Bose–Hubbard model on the breathing pyrochlore lattice at fixed chemical potential: moment bootstrap

Each site of the infinite breathing pyrochlore lattice (up and down tetrahedra share corners) holds any number of bosons, n = b†b. A site has 3 up bonds and 3 down bonds.
H = −Σ_up (b_i†b_j + h.c.) − ½ Σ_down (b_i†b_j + h.c.) + 4 Σ n_i(n_i − 1) − 4 Σ n_i.
Bound e, the lowest energy per site over all particle numbers.

Bounds and proved ranges are rounded outwards (lower ends down, upper ends up). Gaps come from the rounded bounds.

For a first lower bound, dropping (b_i − b_j)†(b_i − b_j) ≥ 0 from every bond leaves 4n(n − 1) − (17/2)n on each site. For n = 0, 1, 2, … this convex function starts 0, −17/2, −9, −3/2, 14, so e ≥ −9.

Trial states give the upper bounds −6.423 from a mean-field product with ⟨n⟩ = 1.36 and |⟨b⟩| = 1.06; −6.525 from a product of clusters of 4 sites.

The bootstrap works with the moments of a large periodic lattice's ground state, which stays a ground state when averaged over the space group, complex conjugation and the global phase. Let 1 be a neighbour of site 0 across an up bond and 2 be a neighbour across a down bond, and average over the choices. Then
e = −4⟨n⟩ + 4⟨b†²b²⟩ − 3⟨b₀†b₁⟩ − (3/2)⟨b₀†b₂⟩.
Minimizing this under constraints that the ground state obeys gives a lower bound. For any operators O, the matrix ⟨O†O′⟩ is positive (positivity), and ⟨[H, O]⟩ = 0 (stationarity). As no O can lower the energy, the matrix G(O, O′) = ½⟨O†[H, O′] + O′†[H, O]⟩ is positive too (stability). For example,
G(b, b) = 4⟨n⟩ − 8⟨b†²b²⟩ + 3⟨b₀†b₁⟩ + (3/2)⟨b₀†b₂⟩
G(b†, b†) = −4 + 12⟨n⟩ + 8⟨b†²b²⟩ − 3⟨b₀†b₁⟩ − (3/2)⟨b₀†b₂⟩
G(n, n) = 3⟨b₀†b₁⟩ + (3/2)⟨b₀†b₂⟩
G(b², b²) = −16⟨b†³b³⟩ + 6⟨b₀†²b₀b₁⟩ + 3⟨b₀†²b₀b₂⟩
G(b†b², b†b²) = −4⟨b†²b²⟩ − 20⟨b†³b³⟩ − 8⟨b†⁴b⁴⟩ + 6⟨b₀†²b₀b₁⟩ + 3⟨b₀†²b₀b₂⟩ + 3⟨b₀†³b₀²b₁⟩ + (3/2)⟨b₀†³b₀²b₂⟩
G(b†², b†²) = 96⟨n⟩ + 96⟨b†²b²⟩ + 16⟨b†³b³⟩ − 12⟨b₀†b₁⟩ − 6⟨b₀†b₂⟩ − 6⟨b₀†²b₀b₁⟩ − 3⟨b₀†²b₀b₂⟩
G(b, b†b²) = −4⟨b†²b²⟩ − 8⟨b†³b³⟩ + 3⟨b₀†²b₀b₁⟩ + (3/2)⟨b₀†²b₀b₂⟩

The first rung is positivity for the operators 1, b₀², b₀³, and b, b† and n on site 0 and its 6 neighbours. Later rungs add stationarity and stability, which grow with the moments in use, and these groups of operators with their adjoints (not counting any that the first rung has):
hops (12 operators): b_i†b_j, n_j on bonds at site 0
far (36 operators): b within two steps
cubics (62 operators): b_i, n_i b_i, n_i b_j, b_i†b_j² on the hops' bonds
pairs (25 operators): b_i², b_i b_j there
quartics (37 operators): b_i†²b_i², b_i†²b_i b_j, n_i n_j there
integers: ⟨O†(n₀ − m)(n₀ − m − 1)O′⟩ is positive, for m = 0…3 and O of degree 2 or less
Each dual certificate is checked in interval arithmetic. Its residual is controlled by a priori bounds ⟨b†ᵏbᵏ⟩ ≤ 2.1, 2.2, 1.8, 1.9, … for k = 1, 2, …, which follow from G(bᵏ, bᵏ) ≥ 0.

Each row keeps the earlier constraints. Where there was a choice, the first column shows the gap that each candidate would leave, and the best was taken. Gaps to −6.525 are relative to the size of the best trial state's hopping energy, which is 5.13.
gap if added | added | moments | largest matrix | e ≥ | gap | seconds (other candidates excluded)
– | first rung | 11 | 8 | −9.766 | 63% | 0.02
– | stationarity and stability | 24 | 8 | −9.766 | 63% | 0.03
hops 11%, far 63%, cubics 13%, pairs 63%, quartics 42%, integers 48% | hops | 136 | 20 | −7.083 | 11% | 0.06
far 11%, cubics 6.9%, pairs 7.5%, quartics 5.2%, integers 11% | quartics | 335 | 57 | −6.794 | 5.2% | 0.3
far 5.2%, cubics 4.6%, pairs 5.2%, integers 5.2% | cubics | 874 | 57 | −6.763 | 4.6% | 2
far 3.4%, pairs 4.6%, integers 4.5% | far | 1350 | 57 | −6.701 | 3.4% | 6
pairs 3.4%, integers 3.4% | integers | 1350 | 57 | −6.699 | 3.4% | 8
– | pairs | 1350 | 57 | −6.697 | 3.4% | 6
The last rung has 148 stationarity equations. Its gap is 8.0% without stability, 6.8%* without quartics, 5.3% without hops, 5.0% without cubics, 4.5% without far and still 3.4% without any one of integers, stationarity or pairs. An asterisk means that the solver stalled short of the optimum, and the entry is the best that was certified with those constraints or some of them.

Some optimal moments of the first and last rungs follow. They are uncertified, and quantities at an optimum use their unrounded values. Extremizing a moment on the last rung, with the energy held below the best trial state's, proves a range for it. A dash marks a first-rung moment that isn't in e, or a range that wasn't calculated.
moment | first rung | last rung | proved range
⟨n⟩ | 1.56 | 1.38 | 1.29 to 1.47
⟨b†²b²⟩ | 0.88 | 1.01 | 0.83 to 1.20
⟨b₀†b₁⟩ | 1.56 | 1.17 | 1.03 to 1.26
⟨b₀†b₂⟩ | 1.562 | 1.126 | –
⟨n₀n₁⟩ | – | 1.821 | –
⟨b†³b³⟩ | – | 0.328 | –
At the last optimum, G(b, b†b²)² ≤ G(b, b) G(b†b², b†b²) reads 1.28² ≤ 2.67 × 2.23. The density is strictly between 1 and 2, which excludes a Mott insulator of integer filling. In all, −6.697 ≤ e ≤ −6.525. Fitted to the last rung's moments, the operator A ≈ b₀ + 0.85n₀b₀ − 0.36 Σ_up b_j − 0.17 Σ_down b_j + 0.042n₀ Σ_up b_j + 0.028n₀ Σ_down b_j − 0.17 Σ_up n_j b_j − 0.0061 Σ_down n_j b_j has ⟨A†A⟩ = 0.00044 before rounding, against 1.4 for its first term alone, so its square is a nearly tight constraint.

With stationarity, stability, hops, quartics and cubics added, at other chemical potentials:
coefficient of Σ n | e ≥ | trial state's e | ⟨n⟩
0 | −2.28 | −2.09 | 0.70 to 0.98
−2 | −4.26 | −4.04 | 0.96 to 1.24
−6 | −9.80 | −9.53 | 1.49 to 1.76
−8 | −13.35 | −13.06 | 1.76 to 2.02